A Landau-level droplet of six spin-polarized fermions at L = 41 with inverse-square repulsion: bounds from smaller clusters

Six spin-polarized fermions in the plane are restricted to one Landau level, with orbitals of angular momentum 0, 1, 2, … and total angular momentum L = 41, which leaves 709 states. A pair of relative angular momentum m (odd) has the energy V_m = 1/m, which is 1/r² in the lowest level, scaled. Bound the least interaction energy E.

Bounds are rounded outwards (lower ones down, upper ones up), the certificate's constant down, and the first term of each S(x) up. Gaps come from the printed numbers.

The energy is Σ V_m n_m, where n_m ≥ 0 is the mean number of pairs with that m, so conditions on the n_m bound it from below. The m of the 15 pairs sum to 6/2 times the part of L that isn't in the centre of mass, so Σ m n_m ≤ 6·41/2 = 123, a mean m ≤ 41/5. The optimum, on the convex hull of V_m, is n₇ = 6 and n₉ = 9, with V₇ = 1/7 and V₉ = 1/9, so E ≥ 6·(1/7) + 9·(1/9) → 1.85.

The guiding-centre structure factor at wave number √x is a mean square. Averaged over directions, that says S(x) = 3 exp(x/2) + Σ n_m L_m(x) ≥ 0, with Laguerre's L_m. With the first term rounded up, that optimum has S(0.4) ≈ 3.67 + 6·(−0.458) + 9·(−0.492) ≈ −3.5. Imposing it at 19 points up to x = 5 gives 2.52, at n₃ ≈ 1.53, n₅ ≈ 8.37 and n₁₅ ≈ 5.11 (rounded afterwards). The rounded certificate is V_m ≥ 0.4503 − 0.0259 m + 0.272 L_m(0.5) for m = 1, 3, …, 41, so E ≥ 15·0.4503 − 0.0259·123 − 0.272·3.86 ≥ 2.51. The unrounded certificate, which isn't printed, proves the stronger 2.52.

Clusters give another bound. Let e_k(M) be the least energy of k particles with angular momentum M. Any k of the six have the same energy per pair as the whole, and a mean internal M ≤ 41(k − 1)/5, so the lower convex hull of e_k over all M ≤ 41 bounds that energy. Only M near the mean are listed, but the hull also takes in the others, bounded by diagonalization or by the hull for k − 1.
k = 3, mean M ≤ 82/5: for M = 12 to 21, e₃ ≥ 0.55, 0.55, 0.5452, 0.4305, 0.4305, 0.4269, 0.3541, 0.3541, 0.3525, 0.3007. The hull rests on M = 15 and 18, so E ≥ (15/3)·[(8/15)·0.4305 + (7/15)·0.3541] ≥ 1.97.
k = 4, mean M ≤ 123/5: for M = 20 to 29, e₄ ≥ 1.2419, 1.1829, 1.026, 1.026, 1.0003, 0.9858, 0.8515, 0.8515, 0.836, 0.8281. The hull rests on M = 22 and 26, so E ≥ (15/6)·[(7/20)·1.026 + (13/20)·0.8515] ≥ 2.28.
k = 5, mean M ≤ 164/5: for M = 28 to 37, e₅ ≥ 2.3442, 2.2767, 1.886, 1.886, 1.8474, 1.793, 1.7016, 1.6082, 1.6082, 1.5666. The hull rests on M = 30 and 35, so E ≥ (15/10)·[(11/25)·1.886 + (14/25)·1.6082] ≥ 2.59.

From above, the best single configuration, in the orbitals 0, 6, 7, 8, 9, 11, has n₁, n₃, …, n₁₅ ≈ 1.55, 3.22, 2.88, 1.46, 1.00, 1.04, 1.32, 1.26 and, from all its unrounded n_m, E ≤ 3.88. Diagonalization gives 0.51, 3.61, 3.35, 1.75, 1.00, 0.93, 1.16, 1.19 and E ≤ 3.08, with one unit of L in the centre of mass.
bound | largest matrix | E ≥ | gap/3.08 | time
pairs | 1 | 1.85 | 40% | –
pairs and S(x) | 1 | 2.52 | 18% | 10 ms
k = 3 | 37 | 1.97 | 36% | 20 ms
k = 4 | 249 | 2.28 | 26% | 0.1 s
k = 5 | 748 | 2.59 | 16% | 0.6 s

For L = 38 to 43, the best of these methods, rerun at each L, put E in [2.79, 3.53], [2.72, 3.15], [2.66, 3.08], [2.59, 3.08], [2.52, 3.04], [2.46, 2.97].